Whole electrons as constraints: silanol (H₃SiOH) as the Si–O bond stretches, (8e, 8o)

The model geometry is Cs, with these bond lengths in Å: Si–O 1.66; O–H1 0.96; Si–H2, Si–H3 1.49; Si–H4 1.48. Angles: H4–Si–O 106°, H2–Si–O 112°, H1–O–Si 120°. Dihedrals: H2–Si–O–H1 61°, H4–Si–O–H1 180°. From there Si–O is set to r = 1.66, 3.3, 4.1 and 5.3 Å, the pieces moving rigidly. At each point H is the Coulomb Hamiltonian of 8 electrons in the 8 active orbitals of a ¹A′ CASSCF/cc-pVDZ solution, with 9 inner orbitals (7 a′, 2 a″) kept full. This finite model is defined by its integrals in double precision, and its lower bounds say nothing about the continuum.

The active orbitals are rotated to diagonalize their Löwdin population on one side of the bond, A (O and H1), assigned to A if that exceeds ½, and made natural within each side. At 5.3 Å, A has orbitals 1, 2 and 3 of these (Cs labels):
1 (a′): σ(O–H1); O 2p 65%, H1 1s 30%
2 (a′): O 2p
3 (a′): σ*(O–H1); H1 1s 60%, O 2p 23%
4 (a′): σ(Si–H2, Si–H3); H2/H3 1s 50%, Si 3s 27%
5 (a″): σ(Si–H2, Si–H3); H2/H3 1s 58%, Si 3p 41%
6 (a′): on Si; Si 3p 79%, Si 3s 16%
7 (a′): σ*(Si–H2, Si–H3); H2/H3 1s 44%, Si 3p 26%
8 (a″): σ*(Si–H2, Si–H3); Si 3p 53%, H2/H3 1s 40%

E(r) is H's lowest singlet eigenvalue, in millihartree (mEh) from −366.227 hartree, and the stretching energy is E(5.3 Å) − E(1.66 Å). Do the density-matrix lower bounds share out fractions of an electron, and what does it buy to forbid that?

Energy bounds are rounded outwards (lower ones down, upper ones up). The gaps and percentages that follow come from the printed numbers.

⟨H⟩ is linear in the one- and two-electron density matrices (the moments), so its minimum under conditions that every state obeys is a lower bound, here certified in interval arithmetic. The minimizing moments are called the optimum. With annihilators a, occupations n = a†a and their total N, ⟨B†B⟩ ≥ 0 for any linear combination B of monomials aa (D), a†a† (Q) or a†a (G). For aaa (T1) or a†aa (T2), the three-electron terms cancel in ⟨B†B + BB†⟩ ≥ 0. The moments are spin-invariant, and obey the sum rules ⟨X(N − 8)⟩ = ⟨XS_z⟩ = 0 for X = 1 or a†a.

A count K, meaning a sum of occupations with integer coefficients, has integer eigenvalues, so ⟨(K − j)(K − j − 1)⟩ ≥ 0 for every whole j. This cut is linear in the moments. It says that if ⟨K⟩ has the fractional part f, then K's variance is at least f(1 − f), where G only asks for 0.

Full CI gives a numerically exact trial state Ψ, and a stretching energy of 162.985 mEh. Each lower bound below is followed by its gap to the trial energy, as a share of that. N_A counts the active electrons on A, and is listed by its mean and variance (rounded and uncertified).
r | E ≤ | N_A in Ψ | E ≥ by DQG | its N_A | E ≥ by DQG+T1+T2 | its N_A
1.66 Å | −0.209 | 3.187, 0.411 | −3.29 (1.9%) | 3.187, 0.405 | −0.307 (0.060%) | 3.187, 0.410
3.3 Å | 155.514 | 3.029, 0.046 | 149.81 (3.5%) | 3.036, 0.048 | 155.434 (0.049%) | 3.029, 0.046
4.1 Å | 161.880 | 3.002, 0.004 | 157.57 (2.6%) | 3.004, 0.006 | 161.838 (0.026%) | 3.002, 0.004
5.3 Å | 162.776 | 3.000, 0.000 | 159.06 (2.3%) | 3.000, 0.001 | 162.744 (0.020%) | 3.000, 0.000
At 5.3 Å neither optimum clearly breaks the cut for N_A, but other counts can still be too sharp.

At 5.3 Å, Ψ has the leading weights |21022100⟩ 0.967, |01222100⟩ 0.010, |21011111⟩ 0.0074, |21020120⟩ 0.0034 (digits are occupations), and the mean occupations 1.98, 1.00, 0.02, 1.98, 1.98, 1.00, 0.02, 0.02. The DQG optimum has 1.98, 1.00, 0.02, 1.98, 1.97, 1.00, 0.02, 0.02. A search over coefficients 0 and ±1 now adds, at first one at a time, cuts that are violated by over 0.001 (n with no arrow counts both spins). Each line describes the optimum under the cuts above it, only the first few are shown, and a sum marked ≈ was taken before rounding. From DQG, each line's cut is the best of up to six tried.

From DQG, where E ≥ 159.06:
K = n₁↑ + n₃↑ + n₆↑ − n₁↓ − n₃↓ has the mean 0.5007 and the variance 0.2401, below 0.5007×0.4993 = 0.2500 (in Ψ, 0.5005 and 0.2520). Imposing ⟨K(K − 1)⟩ ≥ 0 gives E ≥ 159.29, with 6.2% of the gap closed.
K = n₄↑ + n₅↑ + n₇↑ − n₆ has the mean 0.9882 and the variance 0.0054, below 0.9882×0.0118 = 0.0117 (in Ψ, 0.9898 and 0.0165). Imposing ⟨K(K − 1)⟩ ≥ 0 gives E ≥ 159.33, with 7.3% of the gap closed so far.
K = n₁↑ + n₂↓ + n₃↓ − n₁↓ − n₃↑ has the mean 0.5005 and the variance 0.2459, below 0.5005×0.4995 = 0.2500 (in Ψ, 0.5000 and 0.2520). Imposing ⟨K(K − 1)⟩ ≥ 0 gives E ≥ 159.34, with 7.5% of the gap closed so far.
K = n₄↑ + n₅↑ + n₇↑ has the mean 1.9890 and the variance 0.0085, below 0.9890×0.0110 = 0.0109 (in Ψ, 1.9907 and 0.0099). Imposing ⟨(K − 1)(K − 2)⟩ ≥ 0 gives E ≥ 159.44, with 10% of the gap closed so far.

At 3.3 Å, the orbitals are 1 [σ(O–H1), a′], 2 [O 2p, a′], 3 [σ*(O–H1), a′], 4 [σ(Si–H2, Si–H3), a′], 5 [σ(Si–H2, Si–H3), a″], 6 [on Si, a′], 7 [σ*(Si–H2, Si–H3), a′] and 8 [σ*(Si–H2, Si–H3), a″], with the first 3 on A. Ψ has the leading weights |21022100⟩ 0.922, |22022000⟩ 0.036, |01222100⟩ 0.0099, |20022200⟩ 0.0079, and the mean occupations 1.98, 1.03, 0.02, 1.98, 1.98, 0.97, 0.02, 0.02. The DQG optimum has 1.97, 1.04, 0.03, 1.98, 1.97, 0.97, 0.02, 0.02.

From DQG, where E ≥ 149.81:
K = n₂ + n₃↑ + n₆ has the mean 2.0156 and the variance 0.0074, below 0.0156×0.9844 = 0.0154 (in Ψ, 2.0131 and 0.0154). Imposing ⟨(K − 2)(K − 3)⟩ ≥ 0 gives E ≥ 149.86, with 0.9% of the gap closed.
K = n₄↑ + n₅↑ + n₇↑ has the mean 1.9887 and the variance 0.0082, below 0.9887×0.0113 = 0.0112 (in Ψ, 1.9907 and 0.0100). Imposing ⟨(K − 1)(K − 2)⟩ ≥ 0 gives E ≥ 149.97, with 2.8% of the gap closed so far.
K = n₂↑ + n₃↓ + n₇↑ + n₈↑ − n₃↑ − n₇↓ − n₈↓ has the mean 0.5183 and the variance 0.2474, below 0.5183×0.4817 = 0.2497 (in Ψ, 0.5147 and 0.2538). Imposing ⟨K(K − 1)⟩ ≥ 0 gives E ≥ 149.99, with 3.2% of the gap closed so far.

The lower bounds after up to 37 such cuts each (at most 12 a round), with the share of each gap that the cut for N_A alone closes, and that all of them close (– if the search found none violated by over 0.001 at the start, or there was no gap):
r | DQG and cuts | N_A alone | all cuts | DQG+T1+T2 and cuts | N_A alone | all cuts
1.66 Å | −3.28 (1.9%) | – | 0.3% | −0.307 (0.060%) | – | –
3.3 Å | 150.01 (3.4%) | – | 3.5% | 155.434 (0.049%) | – | –
4.1 Å | 157.81 (2.5%) | – | 5.6% | 161.838 (0.026%) | – | –
5.3 Å | 159.51 (2.0%) | – | 12% | 162.744 (0.020%) | – | –

At 5.3 Å, DQG with cuts (32 s, the whole search included) is still looser than DQG+T1+T2 without (12 s). In this orbital space the stretching energy is at least 159.06 − (−0.209) = 159.269 mEh by DQG, and at least 162.744 − (−0.209) = 162.953 by DQG+T1+T2.